How densely can bosons fill a Landau level with some angular momenta forbidden?

Two species of bosons, in equal numbers, occupy one Landau level of the infinite plane, with magnetic length 1, and m is a pair's relative angular momentum. We bound the greatest filling ν, in particles per flux quantum, at which (a) no like pair has m = 0, and no unlike pair m = 2; (b) no like pair has m = 0 or 2, and no unlike pair m = 1 or 2; (c) no like pair has m = 0 or 4, and no unlike pair m = 0, 2 or 3.

Ceilings on ν are rounded up, and ratios come from the printed numbers.

A particle has on average aₘ ≥ 0 partners of relative angular momentum m in its own species, and bₘ ≥ 0 in the other. The guiding centres Rⱼ have three nonnegative structure factors s = ⟨|Σⱼσⱼ exp(ik·Rⱼ)|²⟩/N, averaged over angles. In s₊, σ = 1 and the mean density's peak is removed; in s₋, σ = ±1 by species; and in sₓ, σ flips the species. With [f] = ∫s f exp(−x/2) dx, x = k² and Laguerre's Lₘ(x),

aₘ = ν − 2(−1)ᵐ + ([Lₘ]₊ + [Lₘ]₋)/2, bₘ = ν + ([Lₘ]₊ − [Lₘ]₋)/2, [Lₘ]ₓ = (−1)ᵐ(2 + bₘ).

The last relation holds because swapping a pair's labels is, by the statistics, swapping its positions. Likewise aₘ = 0 for odd m. A nonnegative function has a nonnegative moment, and adding amplitudes until only ν is left caps ν. Interval arithmetic proves each inequality for all x ≥ 0.

(a) a₀ = b₂ = 0. Laughlin's Π(zᵢ − zⱼ)², with the species apart, reaches ν = 1/2.
W₊ = 0.865L₀ + 0.155L₁ − 0.02L₃ = 1 − 0.095x − 0.06x²/2 + 0.02x³/6 ≥ 0
W₋ = W₊ ≥ 0

x | 0.5 | 1 | 2 | 3.6 | 7.3 | 7.4 | 10 | 15
W₊ | 0.945 | 0.878 | 0.717 | 0.425 | 0.005 | 0.005 | 0.383 | 4.075

So 0 ≤ [W₊]₊ + [W₋]₋ = 2.92 − 2ν, and ν ≤ 1.4600.

(b) a₀ = a₂ = b₁ = b₂ = 0. Halperin's state, with powers 4 (like) and 3 (unlike), reaches ν = 2/7.
W₊ = 0.555L₀ + 0.252L₁ + 0.16L₂ + 0.0415L₃ − 0.002L₄ − 0.0055L₅ = 1.001 − 0.661x + 0.2175x²/2 + 0.0215x³/6 − 0.0295x⁴/24 + 0.0055x⁵/120 ≥ 0
W₋ = 0.556L₀ + 0.258L₁ + 0.142L₂ + 0.0415L₃ + 0.002L₄ − 0.0055L₅ = 0.994 − 0.647x + 0.2235x²/2 + 0.0055x³/6 − 0.0255x⁴/24 + 0.0055x⁵/120 ≥ 0
Y = 0.001L₀ − 0.001L₁ + 0.001L₂ = 0.001 − 0.001x + 0.001x²/2 ≥ 0

x | 0.5 | 1 | 1.9 | 3.2 | 3.3 | 7 | 9.8 | 13.7
W₊ | 0.698 | 0.451 | 0.147 | 0.003 | 0.005 | 0.751 | 1.146 | 0.390
W₋ | 0.698 | 0.459 | 0.162 | 0.002 | 0.001 | 0.474 | 0.591 | 0.152
Y | 0.001 | 0.001 | 0.001 | 0.003 | 0.003 | 0.019 | 0.039 | 0.081

So 0 ≤ [W₊]₊ + [W₋]₋ + [Y]ₓ + 0.004b₄ = 1.668 − 2.002ν, and ν ≤ 0.8332.

(c) a₀ = a₄ = b₀ = b₂ = b₃ = 0. Halperin's state, with powers 6 (like) and 4 (unlike), reaches ν = 1/5.
W₊ = 0.918L₀ + 0.103L₁ − 0.0125L₂ − 0.0095L₃ + 0.0005L₄ = 0.9995 − 0.0515x − 0.038x²/2 + 0.0075x³/6 + 0.0005x⁴/24 ≥ 0
W₋ = 0.029L₀ + 0.015L₁ + 0.0125L₂ + 0.0035L₃ + 0.0065L₄ = 0.0665 − 0.0765x + 0.062x²/2 − 0.0295x³/6 + 0.0065x⁴/24 ≥ 0
Y = 0.178L₀ + 0.088L₁ + 0.047L₂ + 0.018L₃ + 0.006L₄ = 0.337 − 0.26x + 0.137x²/2 − 0.042x³/6 + 0.006x⁴/24 ≥ 0

x | 0.5 | 1 | 2.3 | 3.3 | 7 | 9.8 | 12.2
W₊ | 0.969 | 0.930 | 0.796 | 0.670 | 0.187 | 0.039 | 0.275
W₋ | 0.035 | 0.016 | 0.002 | 0.007 | 0.014 | 0.165 | 0.819
Y | 0.223 | 0.139 | 0.023 | 0.003 | 0.073 | 0.085 | 0.188

So 0 ≤ [W₊]₊ + [W₋]₋ + [Y]ₓ = 1.934 − 1.999ν, and ν ≤ 0.9675.

Optimized ceilings on ν follow, first from the pair constraints up to a given m, and last with one group of them left out.

Constraints | (a) | (b) | (c) | Time
m ≤ 2 | none found | 0.9622 | – | 0.03 s
m ≤ 3 | 1.4575 | 0.9622 | – | 0.04 s
m ≤ 4 | – | – | 0.9521 | 0.06 s
m ≤ 5 | 1.3921 | 0.8233 | 0.9376 | 0.07 s
m ≤ 7 | 1.3895 | 0.8032 | 0.9234 | 0.09 s
m ≤ 11 | 1.3835 | 0.7972 | 0.9164 | 0.2 s
m ≤ 15 | 1.3787 | 0.7969 | 0.9146 | 0.2 s
m ≤ 19 | 1.3786 | 0.7968 | 0.9144 | 0.3 s
m ≤ 19 without the statistics' zeros | 1.9470 | 1.2710 | 1.0001 | –
m ≤ 19 without aₘ ≥ 0 | 1.4496 | 0.8162 | 0.9153 | –
m ≤ 19 without bₘ ≥ 0 | 1.3786 | 0.7969 | 0.9329 | –
m ≤ 19 without sₓ ≥ 0 | 1.3786 | 0.7968 | 0.9530 | –

So the greatest filling lies (a) between 1/2 and 1.3786, a ratio of 2.76; (b) between 2/7 and 0.7968, a ratio of 2.79; (c) between 1/5 and 0.9144, a ratio of 4.57. With pair constraints alone, the relaxations' optima begin with these uncertified amplitudes, where 0 means under 0.0005:

m | 0 | 1 | 2 | 3 | 4 | 5 | 6 | 7 | 8 | 9
(a) aₘ | 0 | 0 | 5.45 | 0 | 0 | 0 | 2.04 | 0 | 8.06 | 0
(a) bₘ | 1.18 | 2.38 | 0 | 0.90 | 3.24 | 1.17 | 1.27 | 0.90 | 0.83 | 1.24
(b) aₘ | 0 | 0 | 0 | 0 | 5.89 | 0 | 0 | 0 | 0 | 0
(b) bₘ | 1.24 | 0 | 0 | 2.54 | 0.21 | 1.40 | 1.10 | 0.51 | 0.003 | 0.0009
(c) aₘ | 0 | 0 | 2.64 | 0 | 0 | 0 | 3.00 | 0 | 3.76 | 0
(c) bₘ | 0 | 2.72 | 0 | 0 | 3.72 | 0 | 0 | 0 | 0 | 4.29